Bound states of a waveguide junction with three leads

· · ← A · · ·
· · · B C · ·
· · · D · · ·
· E F G H · ↑
I J · · K L M
↓ · · · · · ·

A to M are unit squares. Each arrow continues its row or column to infinity. With hard walls, bound the eigenvalues λₙ of −∇² below the continuum.

Bounds are rounded outwards (lower ones down, upper ones up). Gaps and binding energies come from the printed numbers.

The leads are 1 wide, so the continuum's edge is π² = 9.869604. Hersch's method gives each shared border its own number p, and adds p∫ψ² over that border to the energy on one side and −p∫ψ² on the other, which changes nothing in total. Each piece then separates into intervals with these Robin coefficients at their ends (∞ at walls), and λ₁ is at least the lowest piece's level. The table gives each interval's two coefficients and its ground state, with rounded constants and coordinates measured within the piece, and adds up the exact levels, each rounded down.

piece | x ends: ground state | y ends: ground state | level ≥
A | (1.93, ∞): sin(2.27(1−x)) | (−0.7, ∞): sin(0.921(1−y)) | 5.17 + 0.84 = 6.01
B | (∞, 2): sin(2.29x) | (0.3, 0.7): cos(0.945y − 0.31) | 5.23 + 0.89 = 6.12
C | (−2, ∞): sinh(1.92(1−x)) | (∞, ∞): sin(πy) | −3.67 + 9.86 = 6.19
D | (∞, ∞): sin(πx) | (−1.8, −0.3): cosh(1.91(1−y) − 0.16) | 9.86 − 3.66 = 6.20
E | (∞, 0.7): sin(1.92x) | (0, ∞): cos(πy/2) | 3.68 + 2.46 = 6.14
F | (−0.7, −1.8): cosh(1.96x − 0.37) | (∞, ∞): sin(πy) | −3.84 + 9.86 = 6.02
G | (1.8, 0): cos(1.04(1−x)) | (∞, 1.8): sin(2.25y) | 1.09 + 5.04 = 6.13
H | (0, ∞): cos(πx/2) | (0.6, ∞): sin(1.88(1−y)) | 2.46 + 3.53 = 5.99
I | (∞, −0.7): sin(0.921x) | (1.93, ∞): sin(2.27(1−y)) | 0.84 + 5.17 = 6.01
J | (0.7, ∞): sin(1.92(1−x)) | (∞, 0): sin(πy/2) | 3.68 + 2.46 = 6.14
K | (∞, 1.9): sin(2.27x) | (∞, −0.6): sin(1.05y) | 5.14 + 1.10 = 6.24
L | (−1.9, 0.7): cosh(1.94(1−x) + 0.38) | (∞, ∞): sin(πy) | −3.76 + 9.86 = 6.10
M | (−0.7, ∞): sin(0.921(1−x)) | (∞, 1.93): sin(2.27y) | 0.84 + 5.17 = 6.01

The leads at A, I and M, with p = −1.93, have π² − 1.93² ≥ 6.14. So λ₁ ≥ 5.99.

Cutting off a lead 1.5 widths down with a Robin wall of coefficient κ leaves a tail that costs at least its threshold minus κ². So λₙ is at least the smaller of that and the cut region's n-th level, which finite elements bound by Lehmann–Goerisch. The same functions, with tails that decay at the rate κ, give upper bounds. Binding is the edge minus the upper bound.

n | κ | lower | upper | binding/edge | gap/binding
1 | 1.57 | 7.40217 | 7.40240 | 25.0% | 0.0093%
2 | 1.424 | 7.83993 | 7.84027 | 20.6% | 0.017%
3 | 1.297 | 8.18524 | 8.18583 | 17.1% | 0.035%
4 | 0.9462 | 8.97383 | 8.97396 | 9.07% | 0.015%
5 | 0.4691 | 9.64919 | 9.64938 | 2.23% | 0.086%

Neumann cuts at the arrows' tails leave level 6 at or above 9.946, so exactly five levels lie below the edge. The maps give the trial probabilities in percent (uncertified), with the sign of ψ, or ± where both signs matter.

n = 1, with 1% in the leads:
 ·  ·  ·  4  ·  ·  ·
 ·  ·  · 16  3  ·  ·
 ·  ·  · 13  ·  ·  ·
 ·  1  5 35 15  ·  ·
<1  1  ·  ·  5  1 <1

n = 2, with 4% in the leads:
  ·   ·   · +17   ·   ·   ·
  ·   ·   · +39  +8   ·   ·
  ·   ·   ·  ±3   ·   ·   ·
  ·  −1  −2 −11  −8   ·   ·
 −1  −1   ·   ·  −4  −1  <1

n = 3, with 7% in the leads:
  ·   ·   ·  <1   ·   ·   ·
  ·   ·   ·  <1  <1   ·   ·
  ·   ·   ·  <1   ·   ·   ·
  · +22  +4  −1  −2   ·   ·
+25 +36   ·   ·  −2  −1  <1

n = 4, with 14% in the leads:
  ·   ·   ·  +1   ·   ·   ·
  ·   ·   ·  <1  <1   ·   ·
  ·   ·   ·  −3   ·   ·   ·
  ·  <1  −3  −8  +3   ·   ·
 +1  +1   ·   · +16 +23 +27

n = 5, with 31% in the leads:
  ·   ·   ·  −1   ·   ·   ·
  ·   ·   ·  <1  <1   ·   ·
  ·   ·   ·  +2   ·   ·   ·
  ·  +3  +6  +5 −10   ·   ·
 −4  ±1   ·   · −16  ±4 +17